A local energy with a node for a three-term power-law potential in three dimensions

(a) A particle in three dimensions has H = −∇² + V with V = r/4 − 6/r + 10/r² (ħ²/2m = 1). E₀ < E₁ < … are its levels with angular momentum ℓ = 1. Bound the excited level E₁.
(b) As in (a), with V = r/4 − 16/r + 10/r².

Bounds are rounded outwards (lower ones down, upper ones up). Gaps and percentages come from the rounded numbers as printed.

(a) Writing ψ = rYf(r), with Y a spherical harmonic, makes f a radial function in 5 dimensions, with ∇²f = f″ + 4f′/r and weight r⁴.

Let ξ = P exp(−∫W dr) have one node. States that vanish at ξ's node form a subspace of codimension one, on which Barta's argument works on each side, so E₁ ≥ inf U with U = Hξ/ξ = V + div W − W² + (2WP′ − ∇²P)/P and div W = W′ + 4W/r. W is chosen to cancel the pole, and primes mean d/dr.

Take P = r − 3 and W = 2/3. Then
  2WP′ − ∇²P = 4/3 − 4/r = (4/(3r))(r − 3)
  V + div W − W² = r/4 − 4/9 − 10/(3r) + 10/r²
  U = r/4 − 4/9 − 2/r + 10/r²
  r²(U − 2/3) = r³/4 − 10r²/9 − 2r + 10 = (r − 11/3)²(r/4 + 191/272) + (49/2448)(r − 37/7)² ≥ 0
so E₁ ≥ 2/3 > 0.666.

Take P = r − 4 and W = 1 − 2/r. Then
  2WP′ − ∇²P = 2 − 8/r = (2/r)(r − 4)
  V + div W − W² = r/4 − 1 + 2/r
  U = r/4 − 1 + 4/r
  r(U − 1) = r²/4 − 2r + 4 = (1/4)(r − 4)² ≥ 0
so E₁ ≥ 1.

Upper bound. The eigenvalues of H on any two-dimensional subspace, its Ritz values, lie above E₀ and E₁ in turn. Take φ = r⁴ e^(−3r/2) and the orthogonal χ = (r − 13/3)φ. Matrix elements are taken as (g, Hh) = ∫(g′h′ + Vgh). Averaging over the normalized φ², ⟨rⁿ⁺¹⟩/⟨rⁿ⟩ = (n + 13)/3, so ⟨1/r²⟩ = 3/44, ⟨1/r⟩ = 1/4, ⟨r⟩ = 13/3, ⟨r²⟩ = 182/9 and ⟨r³⟩ = 910/9. Then
  (φ, Hφ) = ⟨r/4 + 9/4 − 18/r + 26/r²⟩ = 13/12 + 9/4 − 9/2 + 39/22 = 20/33
  (φ, Hχ) = ⟨r²/4 + 7r/6 − 117/4 + 108/r − 338/(3r²)⟩ = 91/18 + 91/18 − 117/4 + 27 − 169/22 = 71/396
  (χ, Hχ) = ⟨r³/4 + r²/12 − 1289r/36 + 985/4 − 598/r + 4394/(9r²)⟩ = 455/18 + 91/54 − 16757/108 + 985/4 − 299/2 + 2197/66 = 365/198
  ‖χ‖² = ⟨r² − 26r/3 + 169/9⟩ = 182/9 − 338/9 + 169/9 = 13/9
The Ritz values solve (E − 20/33)(E − 365/286) = 5041/226512, so E₀ ≤ 1615/1716 − √((575/1716)² + 5041/226512) < 0.575 and E₁ ≤ 1615/1716 + √((575/1716)² + 5041/226512) < 1.308.

So 1.000 ≤ E₁ ≤ 1.308, a gap of 42% of the spacing E₁ − E₀ (0.735). Numerically (uncertified) E₁ ≈ 1.2970. On the same scale the lower bounds 0.666 and 1.000 miss it by 86% and 40%, and the upper by 1.5%.

(b) Take P = r − 2 and W = 1. Then
  2WP′ − ∇²P = 2 − 4/r = (2/r)(r − 2)
  V + div W − W² = r/4 − 1 − 12/r + 10/r²
  U = r/4 − 1 − 10/r + 10/r²
  r²(U + 25/8) = r³/4 + 17r²/8 − 10r + 10 = (r − 2)²(r/4 + 2) + (9/8)(r − 4/3)² ≥ 0
so E₁ ≥ −25/8 = −3.125.

Take P = r − 9/4 and W = 7/4 − 31/(16r). Then
  2WP′ − ∇²P = 7/2 − 63/(8r) = (7/(2r))(r − 9/4)
  V + div W − W² = r/4 − 49/16 − 71/(32r) + 111/(256r²)
  U = r/4 − 49/16 + 41/(32r) + 111/(256r²)
  r²(U + 15/8) = r³/4 − 19r²/16 + 41r/32 + 111/256 = (r − 5/2)²(r/4 + 1/16) + r/32 + 11/256 ≥ 0
so E₁ ≥ −15/8 = −1.875.

Upper bound. Take φ = r^(5/2) e^(−2r) and the orthogonal χ = (r − 5/2)φ. Averaging over the normalized φ², ⟨rⁿ⁺¹⟩/⟨rⁿ⟩ = (n + 10)/4, so ⟨1/r²⟩ = 2/9, ⟨1/r⟩ = 4/9, ⟨r⟩ = 5/2, ⟨r²⟩ = 55/8 and ⟨r³⟩ = 165/8. Then
  (φ, Hφ) = ⟨r/4 + 4 − 26/r + 65/(4r²)⟩ = 5/8 + 4 − 104/9 + 65/18 = −239/72
  (φ, Hχ) = ⟨r²/4 + 27r/8 − 38 + 335/(4r) − 325/(8r²)⟩ = 55/32 + 135/16 − 38 + 335/9 − 325/36 = 101/288
  (χ, Hχ) = ⟨r³/4 + 11r²/4 − 775r/16 + 749/4 − 1025/(4r) + 1625/(16r²)⟩ = 165/32 + 605/32 − 3875/32 + 749/4 − 1025/9 + 1625/72 = −317/288
  ‖χ‖² = ⟨r² − 5r + 25/4⟩ = 55/8 − 25/2 + 25/4 = 5/8
The Ritz values solve (E + 239/72)(E + 317/180) = 10201/51840, so E₀ ≤ −1829/720 − √((187/240)² + 10201/51840) < −3.4368 and E₁ ≤ −1829/720 + √((187/240)² + 10201/51840) < −1.6436.

So −1.8750 ≤ E₁ ≤ −1.6436, a gap of 13% of the spacing E₁ − E₀ (1.81). Numerically (uncertified) E₁ ≈ −1.64805. On the same scale the lower bounds −3.1250 and −1.8750 miss it by 82% and 13%, and the upper by 0.25%.